A lower bound worked in full for C₂N₂O (SMILES O=C=NC#N), (4e, 4o)

The model geometry is planar Cs, with these bond lengths in Å: C1–O 1.14; C1–N1 1.24; C2–N1 1.25; C2–N2 1.15. Angles: O–C1–N1 180°, N1–C2–N2 180°, C2–N1–C1 158°. H is the Coulomb Hamiltonian of 4 electrons in the 4 natural orbitals of a ¹A′ CASSCF/cc-pVDZ solution, with 15 inner orbitals (13 a′, 2 a″) kept full.

Orbitals (Cs labels; main atomic weights):
1 (a″): π(C1–O); O 2p 77%, C1 2p 14%
2 (a′): in-plane π(C1–O); O 2p 76%, C1 2p 16%
3 (a′): in-plane π*(C1–O, C1–N1); C1 2p 53%, O 2p 20%, non-valence 15%
4 (a″): π*(C1–O, C1–N1); C1 2p 51%, O 2p 18%, non-valence 17%

With E_pq = Σ_σ a†_pσ a_qσ, and leaving out the constant energy of the nuclei and inner orbitals, H = Σ h_pq E_pq + ½ Σ (pq|rs)(E_pq E_rs − δ_qr E_ps). The integrals below, rounded to whole millihartrees (mEh), define this finite model, whose lower bounds say nothing about the continuum. Those not related to them by permutation symmetry are zero.
h₁₁ = −2426, h₂₂ = −2428, h₃₃ = −1632, h₄₄ = −1605, h₁₄ = −470, h₂₃ = −467
(11|11) = 644, (22|22) = 641, (33|33) = 576, (44|44) = 567, (11|22) = 587, (11|33) = 535, (11|44) = 572, (22|33) = 576, (22|44) = 532, (33|44) = 528
(12|12) = 28, (13|13) = 15, (14|14) = 168, (23|23) = 170, (24|24) = 15, (34|34) = 22
(11|14) = 174, (11|23) = 150, (12|13) = 11, (12|24) = 11, (12|34) = 20, (13|24) = 15, (13|34) = 6, (14|22) = 149, (14|23) = 138, (14|33) = 101, (14|44) = 112, (22|23) = 169, (23|33) = 109, (23|44) = 98, (24|34) = 5

Enclose its lowest singlet energy E by a trial state and a certificate short enough to check.

Energy bounds are rounded outwards (lower ones down, upper ones up), and floors on eigenvalues and the certificate's constant are rounded down. Gaps come from the printed energies.

The determinant Φ with occupations |2200⟩ has E₀ = 2h₁₁ + 2h₂₂ + (11|11) + (22|22) + 4(11|22) − 2(12|12) = −6131. These orthogonal functions have its spin:
E₃₂E₄₁Φ, with squared norm 4 and coupling to Φ −2(13|24) + 4(14|23) = 522
E₃₂²Φ/2, with coupling to Φ (23|23) = 170, lies −2h₂₂ + 2h₃₃ − (22|22) + (33|33) − 4(11|22) + 4(11|33) + 2(12|12) − 2(13|13) = 1345 above it
E₄₁²Φ/2, with coupling to Φ (14|14) = 168
E₃₁²E₄₂²Φ/4, with coupling to Φ 0
On Φ and these, H − E₀ has the lower triangle [0; 522, 6672; 170, 512, 1345; 168, 512, 0, 1371; 0, 522, 168, 170, 2868]. The coefficients 1, −0.06, −0.1, −0.1, 0.02 give E ≤ −6131 − 68.2304/1.0348 ≤ −6196.93. Full CI, which is numerically exact, gives E ≤ −6198.844, so the correlation energy E₀ − E is 67.844 mEh.

On 4 electrons, H is a sum over pairs of K = (h + h′)/3 + v, where h and h′ act on the pair's two electrons and v is their repulsion. A singlet has on average 3 singlet and 3 triplet pairs. Each costs at least K's lowest eigenvalue for its spin (the D condition). The normalized pair 11 has 2×(−2426)/3 + 644 = −973.3, and 12 has (−2426 − 2428)/3 + 587 ± 28. Here are K's blocks, as rounded lower triangles, each with a floor on its eigenvalues that was proved by exact elimination.
Singlet 11, 14, 22, 23, 33, 44: [−973.3; 24.5, −603.7; 28.0, 15.6, −977.7; 15.6, 35.0, 18.9, −607.3; 15.0, 8.5, 170.0, −66.0, −512.0; 168.0, −63.2, 15.0, 7.1, 22.0, −503.0] ≥ −1051.1
Singlet 12, 13, 24, 34: [−1003.0; 5.3, −802.7; 3.3, 158.0, −797.3; 153.0, −49.7, −52.7, −529.0] ≥ −1049.9
Triplet 12, 13, 24, 34: [−1059.0; −16.7, −832.7; 18.7, −118.0, −827.3; −123.0, 61.7, −62.7, −573.0] ≥ −1088.5
Triplet 14, 23: [−939.7; 5.0, −947.3] ≥ −949.9
So E ≥ −3×1051.1 − 3×1088.5 = −6418.8, a gap of 324% of the correlation energy.

Holes give the Q condition. The full shell has the Fock elements F₁₁ = −2426 + 644 + 2×587 − 28 + 2×535 − 15 + 2×572 − 168 = 1395, F₂₂ = −2428 + 641 + 2×587 − 28 + 2×576 − 170 + 2×532 − 15 = 1390, F₃₃ = −1632 + 576 + 2×535 − 15 + 2×576 − 170 + 2×528 − 22 = 2015, F₄₄ = −1605 + 567 + 2×572 − 168 + 2×532 − 15 + 2×528 − 22 = 2021, F₁₄ = 299 and F₂₃ = 291, and the energy tr(h + F) = −1270. Its 4 holes have −F for h and the same repulsion, and form 3 singlet and 3 triplet pairs.
Singlet 11, 14, 22, 23, 33, 44: [−286.0; 105.1, −398.7; 28.0, 15.6, −285.7; 15.6, 35.0, 101.8, −389.0; 15.0, 8.5, 170.0, 17.0, −767.3; 168.0, 17.4, 15.0, 7.1, 22.0, −780.3] ≥ −842.5
Singlet 12, 13, 24, 34: [−313.3; 64.0, −586.7; 60.3, 158.0, −590.0; 153.0, 7.3, 6.0, −795.3] ≥ −840.5
Triplet 12, 13, 24, 34: [−369.3; 42.0, −616.7; −38.3, −118.0, −620.0; −123.0, 4.7, −4.0, −839.3] ≥ −870.7
Triplet 14, 23: [−734.7; 5.0, −729.0] ≥ −737.7
So E ≥ −1270 − 3×842.5 − 3×870.7 = −6409.6, a gap of 311%.

Subtracting squares first does better. Let γ_pq = ⟨E_pq⟩ and Γ_pq,rs = Σ_στ ⟨a†_pσ a†_qτ a_sτ a_rσ⟩ = Γ_qp,sr = Γ_rs,pq in a real state, so that ⟨H⟩ = Σ h_pq γ_pq + ½ Σ (pr|qs) Γ_pq,rs. ‖B‖² is ⟨B†B⟩ summed over any spin components, and P†_pq = a†_p↑a†_q↓ + a†_q↑a†_p↓ (one term if p = q).
s₁ = ‖E₂₃ + 0.66E₁₄ + 0.2E₄₁ + 0.19E₃₂‖² = 0.04γ₁₁ + 0.0361γ₂₂ + γ₃₃ + 0.4356γ₄₄ + 0.4756Γ₁₄,₄₁ + 1.0361Γ₂₃,₃₂ + 0.264Γ₁₁,₄₄ + 0.6508Γ₁₂,₄₃ + 1.396Γ₁₃,₄₂ + 0.38Γ₂₂,₃₃
s₂ = ‖E₃₄ + 0.94E₂₄ + 0.68E₂₁ + 0.32E₁₂‖² = 0.4624γ₁₁ + 0.1024γ₂₂ + 1.8836γ₄₄ + 1.2784γ₁₄ + 0.5648Γ₁₂,₂₁ + 0.8836Γ₂₄,₄₂ + Γ₃₄,₄₃ + 0.4352Γ₁₁,₂₂ + 1.2784Γ₁₂,₂₄ + 1.36Γ₁₃,₂₄ + 0.6016Γ₁₄,₂₂ + 0.64Γ₁₄,₂₃ + 1.88Γ₂₄,₄₃
s₃ = ‖P†₂₂ + 0.13P†₂₃ + 0.11P†₃₃‖² = 1.0459 − 1.0169γ₂₂ − 0.029γ₃₃ − 0.2886γ₂₃ + 0.5Γ₂₂,₂₂ + 0.0169Γ₂₃,₂₃ + 0.0169Γ₂₃,₃₂ + 0.00605Γ₃₃,₃₃ + 0.26Γ₂₂,₂₃ + 0.11Γ₂₂,₃₃ + 0.0286Γ₂₃,₃₃
s₄ = ‖P†₁₁ + 0.13P†₁₄ + 0.11P†₄₄ + 0.06P†₂₃‖² = 1.0531 − 1.0169γ₁₁ − 0.0036γ₂₂ − 0.0036γ₃₃ − 0.029γ₄₄ − 0.2886γ₁₄ + 0.5Γ₁₁,₁₁ + 0.0169Γ₁₄,₁₄ + 0.0169Γ₁₄,₄₁ + 0.0036Γ₂₃,₂₃ + 0.0036Γ₂₃,₃₂ + 0.00605Γ₄₄,₄₄ + 0.26Γ₁₁,₁₄ + 0.12Γ₁₁,₂₃ + 0.11Γ₁₁,₄₄ + 0.0156Γ₁₄,₂₃ + 0.0156Γ₁₄,₃₂ + 0.0286Γ₁₄,₄₄ + 0.0132Γ₂₃,₄₄
s₅ = ‖P†₁₂ + 0.13P†₁₃ + 0.1P†₃₄‖² = 2.0538 − 1.0169γ₁₁ − γ₂₂ − 0.0269γ₃₃ − 0.01γ₄₄ − 0.026γ₁₄ − 0.26γ₂₃ + Γ₁₂,₁₂ + Γ₁₂,₂₁ + 0.0169Γ₁₃,₁₃ + 0.0169Γ₁₃,₃₁ + 0.01Γ₃₄,₃₄ + 0.01Γ₃₄,₄₃ + 0.26Γ₁₂,₁₃ + 0.26Γ₁₂,₃₁ + 0.2Γ₁₂,₃₄ + 0.2Γ₁₂,₄₃ + 0.026Γ₁₃,₃₄ + 0.026Γ₁₃,₄₃
s₆ = ‖E₁₄ − 0.27E₃₃ + 0.13E₃₂ + 0.12E₄₁‖² = 0.0144γ₁₁ + 0.0169γ₂₂ + 0.0729γ₃₃ + γ₄₄ − 0.0702γ₂₃ + 1.0144Γ₁₄,₄₁ + 0.0169Γ₂₃,₃₂ + 0.0729Γ₃₃,₃₃ + 0.24Γ₁₁,₄₄ + 0.26Γ₁₂,₄₃ + 0.0312Γ₁₃,₄₂ − 0.6048Γ₁₃,₄₃ − 0.0702Γ₂₃,₃₃
s₇ = ‖E₂₄ − 0.75E₂₁ − 0.4E₃₄ − 0.09E₁₂‖² = 0.5625γ₁₁ + 0.0081γ₂₂ + 1.16γ₄₄ − 1.5γ₁₄ + 0.5706Γ₁₂,₂₁ + Γ₂₄,₄₂ + 0.16Γ₃₄,₄₃ + 0.135Γ₁₁,₂₂ − 1.5Γ₁₂,₂₄ + 0.6Γ₁₃,₂₄ − 0.18Γ₁₄,₂₂ + 0.072Γ₁₄,₂₃ − 0.8Γ₂₄,₄₃
s₈ = ‖E₁₃ + 0.19E₂₄‖² = γ₃₃ + 0.0361γ₄₄ + Γ₁₃,₃₁ + 0.0361Γ₂₄,₄₂ + 0.38Γ₁₄,₃₂
s₉ = ‖E₂₃ + 0.13E₄₁ + 0.11E₃₂ + 0.03E₁₁‖² = 0.0178γ₁₁ + 0.0121γ₂₂ + γ₃₃ + 0.0009Γ₁₁,₁₁ + 0.0169Γ₁₄,₄₁ + 1.0121Γ₂₃,₃₂ + 0.0078Γ₁₁,₁₄ + 0.0666Γ₁₂,₁₃ + 0.26Γ₁₂,₄₃ + 0.0286Γ₁₃,₄₂ + 0.22Γ₂₂,₃₃

In ⟨H⟩ − 262.4s₁ − 49s₂ − 265.1s₃ − 212s₄ − 85.8s₅ − 203s₆ − 25s₇ − 101.4s₈ − 78s₉, these coefficients change:
constant: −1.0459×265.1 − 1.0531×212 − 2.0538×85.8 ≥ −676.75
γ₁₁: −2426 − 0.04×262.4 − 0.4624×49 + 1.0169×212 + 1.0169×85.8 − 0.0144×203 − 0.5625×25 − 0.0178×78 ≈ −2174.69
γ₂₂: −2428 − 0.0361×262.4 − 0.1024×49 + 1.0169×265.1 + 0.0036×212 + 85.8 − 0.0169×203 − 0.0081×25 − 0.0121×78 ≈ −2090.92
γ₃₃: −1632 − 262.4 + 0.029×265.1 + 0.0036×212 + 0.0269×85.8 − 0.0729×203 − 101.4 − 78 ≈ −2077.84
γ₄₄: −1605 − 0.4356×262.4 − 1.8836×49 + 0.029×212 + 0.01×85.8 − 203 − 1.16×25 − 0.0361×101.4 ≈ −2040.25
γ₁₄: −940 − 1.2784×49 + 0.2886×212 + 0.026×85.8 + 1.5×25 ≈ −901.73
γ₂₃: −934 + 0.2886×265.1 + 0.26×85.8 + 0.0702×203 ≈ −820.93
Γ₁₁,₁₁: 322 − 0.5×212 − 0.0009×78 ≈ 215.93
Γ₁₂,₁₂: 587 − 85.8 = 501.2
Γ₁₂,₂₁: 28 − 0.5648×49 − 85.8 − 0.5706×25 ≈ −99.74
Γ₁₃,₁₃: 535 − 0.0169×85.8 ≈ 533.55
Γ₁₃,₃₁: 15 − 0.0169×85.8 − 101.4 ≈ −87.85
Γ₁₄,₁₄: 572 − 0.0169×212 ≈ 568.42
Γ₁₄,₄₁: 168 − 0.4756×262.4 − 0.0169×212 − 1.0144×203 − 0.0169×78 ≈ −167.62
Γ₂₂,₂₂: 320.5 − 0.5×265.1 = 187.95
Γ₂₃,₂₃: 576 − 0.0169×265.1 − 0.0036×212 ≈ 570.76
Γ₂₃,₃₂: 170 − 1.0361×262.4 − 0.0169×265.1 − 0.0036×212 − 0.0169×203 − 1.0121×78 ≈ −189.49
Γ₂₄,₄₂: 15 − 0.8836×49 − 25 − 0.0361×101.4 ≈ −56.96
Γ₃₃,₃₃: 288 − 0.00605×265.1 − 0.0729×203 ≈ 271.6
Γ₃₄,₃₄: 528 − 0.01×85.8 ≈ 527.14
Γ₃₄,₄₃: 22 − 49 − 0.01×85.8 − 0.16×25 ≈ −31.86
Γ₄₄,₄₄: 283.5 − 0.00605×212 ≈ 282.22
Γ₁₁,₁₄: 348 − 0.26×212 − 0.0078×78 ≈ 292.27
Γ₁₁,₂₂: 28 − 0.4352×49 − 0.135×25 ≈ 3.3
Γ₁₁,₂₃: 22 − 0.12×212 = −3.44
Γ₁₁,₄₄: 168 − 0.264×262.4 − 0.11×212 − 0.24×203 ≈ 26.69
Γ₁₂,₁₃: 300 − 0.26×85.8 − 0.0666×78 ≈ 272.5
Γ₁₂,₂₄: 22 − 1.2784×49 + 1.5×25 ≈ −3.14
Γ₁₂,₃₁: 22 − 0.26×85.8 ≈ −0.31
Γ₁₂,₃₄: 30 − 0.2×85.8 = 12.84
Γ₁₂,₄₃: 276 − 0.6508×262.4 − 0.2×85.8 − 0.26×203 − 0.26×78 ≈ 15.01
Γ₁₃,₂₄: 40 − 1.36×49 − 0.6×25 = −41.64
Γ₁₃,₃₄: 12 − 0.026×85.8 ≈ 9.77
Γ₁₃,₄₂: 276 − 1.396×262.4 − 0.0312×203 − 0.0286×78 ≈ −98.87
Γ₁₃,₄₃: 202 − 0.026×85.8 + 0.6048×203 ≈ 322.54
Γ₁₄,₂₂: 22 − 0.6016×49 + 0.18×25 ≈ −2.98
Γ₁₄,₂₃: 40 − 0.64×49 − 0.0156×212 − 0.072×25 ≈ 3.53
Γ₁₄,₃₂: 30 − 0.0156×212 − 0.38×101.4 ≈ −11.84
Γ₁₄,₄₄: 224 − 0.0286×212 ≈ 217.94
Γ₂₂,₂₃: 338 − 0.26×265.1 ≈ 269.07
Γ₂₂,₃₃: 170 − 0.38×262.4 − 0.11×265.1 − 0.22×78 ≈ 23.97
Γ₂₃,₃₃: 218 − 0.0286×265.1 + 0.0702×203 ≈ 224.67
Γ₂₃,₄₄: 10 − 0.0132×212 ≈ 7.2
Γ₂₄,₄₃: 10 − 1.88×49 + 0.8×25 = −62.12
Sharing each, unrounded, among its equal moments gives new integrals, and a new K.
Singlet 11, 14, 22, 23, 33, 44: [−1017.94; −5.87, −1004.19; 3.30, −2.11, −1018.05; −2.43, −4.15, −3.23, −1008.32; 15.00, 8.49, 23.97, −34.63, −842.03; 26.69, −58.43, 15.00, 5.09, 22.00, −795.73] ≥ −1022.05
Singlet 12, 13, 24, 34: [−1020.41; −0.73, −971.81; −2.86, −70.26, −902.02; 13.93, 15.87, −69.88, −877.41] ≥ −1022.03
Triplet 12, 13, 24, 34: [−820.93; −0.42, −796.11; −0.28, 28.62, −788.10; −1.09, −6.10, −7.76, −813.70] ≥ −821.18
Triplet 14, 23: [−668.94; 7.69, −629.34] ≥ −670.39
So E ≥ −676.75 − 3×1022.05 − 3×821.18 = −6206.44, a gap of 11%, and with the short trial state −6206.44 ≤ E ≤ −6196.93.

What each square buys, with the weights optimized afresh each time:
square | E ≥ with those up to it | E ≥ with all but it
s₁ | −6303.7 | −6345.0
s₂ | −6296.7 | −6269.1
s₃ | −6256.0 | −6263.7
s₄ | −6251.3 | −6251.8
s₅ | −6228.8 | −6247.4
s₆ | −6225.8 | −6226.0
s₇ | −6214.3 | −6225.7
s₈ | −6210.1 | −6214.3
s₉ | −6206.1 | −6210.1

A semidefinite program over all squares of aa, a†a† and a†a (DQG) certifies −6200.305 (a gap of 2.2%, in 0.06 s). Adding T1 and T2′, the sums of two squares of cubic operators whose three-electron terms cancel, gives −6199.235 (a gap of 0.58%, in 0.2 s).